Five strictly correlated electrons in a row of three model atoms

On a continuous line, the density ρ is a sum of normalized peaks, with weights 1.1 for exp(−1.5|x|), 2.9 for exp(−|x − 2|) and 1 for exp(−2|x − 5|). Pairs at distance d repel with w = 1/d − 1/√(d² + 16). V is the least mean repulsion of any plan, a joint distribution of the five positions with density ρ.

Bounds on the repulsion are rounded outwards (lower ones down, upper ones up), but the terms of a sum to the nearest. Gaps come from the printed numbers.

Let N(x) be the mean number to the left of x. For falling, convex w, Seidl's plan is optimal (Colombo, De Pascale and Di Marino): draw t uniformly from (0, 1), and put the electrons where N(x) = t, t + 1, t + 2, t + 3 and t + 4. It keeps the count in every interval as steady as whole numbers allow. Here the electrons' territories meet at x = 0.28, 1.58, 2.38 and 4.36.

To bound its energy, cut t into K equal slices. Since w is convex, a pair's mean repulsion in a slice is at least w at its mean distance (Jensen), and at most the chord of w there, drawn across all distances that the positions' ranges allow (w at the least, if they are unbounded). For K = 5, with the chords from unrounded positions:
t | ranges of the positions | mean positions | repulsion ≥ | ≤
0 to 0.2 | −∞ to −0.98, 0.28 to 0.55, 1.58 to 1.76, 2.38 to 2.60, 4.36 to 4.74 | −1.770, 0.414, 1.671, 2.490, 4.562 | 0.238 + 0.101 + 0.064 + 0.024 + 0.557 + 0.260 + 0.068 + 0.976 + 0.143 + 0.261 ≥ 2.69 | 3.27
0.2 to 0.4 | −0.98 to −0.46, 0.55 to 0.84, 1.76 to 1.91, 2.60 to 2.88, 4.74 to 4.97 | −0.69, 0.70, 1.84, 2.74, 4.86 | 0.483 + 0.184 + 0.102 + 0.034 + 0.637 + 0.267 + 0.067 + 0.867 + 0.132 + 0.251 ≥ 3.02 | 3.23
0.4 to 0.6 | −0.46 to −0.16, 0.84 to 1.12, 1.91 to 2.05, 2.88 to 3.26, 4.97 to 5.19 | −0.30, 0.98, 1.98, 3.06, 5.08 | 0.543 + 0.221 + 0.106 + 0.037 + 0.757 + 0.259 + 0.069 + 0.685 + 0.125 + 0.272 ≥ 3.07 | 3.26
0.6 to 0.8 | −0.16 to 0.05, 1.12 to 1.37, 2.05 to 2.20, 3.26 to 3.79, 5.19 to 5.57 | −0.05, 1.25, 2.13, 3.51, 5.36 | 0.531 + 0.239 + 0.094 + 0.036 + 0.892 + 0.225 + 0.069 + 0.488 + 0.115 + 0.314 ≥ 3.00 | 3.20
0.8 to 1 | 0.05 to 0.28, 1.37 to 1.58, 2.20 to 2.38, 3.79 to 4.36, 5.57 to ∞ | 0.164, 1.476, 2.292, 4.083, 6.174 | 0.5246 + 0.2492 + 0.0766 + 0.0279 + 0.9805 + 0.1741 + 0.0508 + 0.3302 + 0.0782 + 0.2567 ≥ 2.74 | 3.29

Averaging over the slices, with the last upper bound standing for V in gap/V:
K | V ≥ | V ≤ | gap/V | time
1 | 2.75 | no bound | – | 0.01 s
2 | 2.86 | 5.10 | 76% | 0.02 s
5 | 2.904 | 3.250 | 12% | 0.03 s
20 | 2.9275 | 2.9558 | 0.97% | 0.1 s
100 | 2.93020 | 2.93222 | 0.069% | 0.6 s
500 | 2.930463 | 2.930632 | 0.0058% | 3 s

The dual certificate is the Kantorovich potential u, whose slope at x is the leftward force from the other electrons when one is at x. With u(−∞) = 0, uncertified and from unrounded positions:
x | ρ | N(x) | the others | u′ | u
−3 | 0.019 | 0.016 | 0.3, 1.6, 2.4, 4.4 | 0.12 | 0.22
−2 | 0.068 | 0.054 | 0.4, 1.6, 2.4, 4.5 | 0.25 | 0.39
−1 | 0.26 | 0.195 | 0.5, 1.8, 2.6, 4.7 | 0.58 | 0.78
0 | 1.0 | 0.746 | 1.3, 2.2, 3.6, 5.4 | 0.83 | 1.55
1 | 0.72 | 1.511 | −0.3, 2.0, 3.1, 5.1 | 0.66 | 2.18
2 | 1.5 | 2.524 | −0.3, 1.0, 3.1, 5.1 | −0.31 | 2.94
3 | 0.56 | 3.470 | −0.3, 0.9, 2.0, 5.0 | −0.98 | 1.72
4 | 0.33 | 3.870 | 0.1, 1.4, 2.3, 5.8 | −0.20 | 1.21
5 | 1.1 | 4.428 | −0.4, 0.9, 1.9, 2.9 | −0.35 | 0.91
6 | 0.16 | 4.906 | 0.2, 1.5, 2.3, 4.1 | −0.35 | 0.52
7 | 0.028 | 4.981 | 0.3, 1.6, 2.4, 4.3 | −0.16 | 0.28

Moving the peaks, with their shapes fixed (K = 200):
centres | V ≥ | V ≤
0, 1, 2.5 | 4.98635 | 4.98710
0, 1.5, 3.75 | 3.72532 | 3.72605
0, 3, 7.5 | 2.08256 | 2.08310
0, 4, 10 | 1.70513 | 1.70555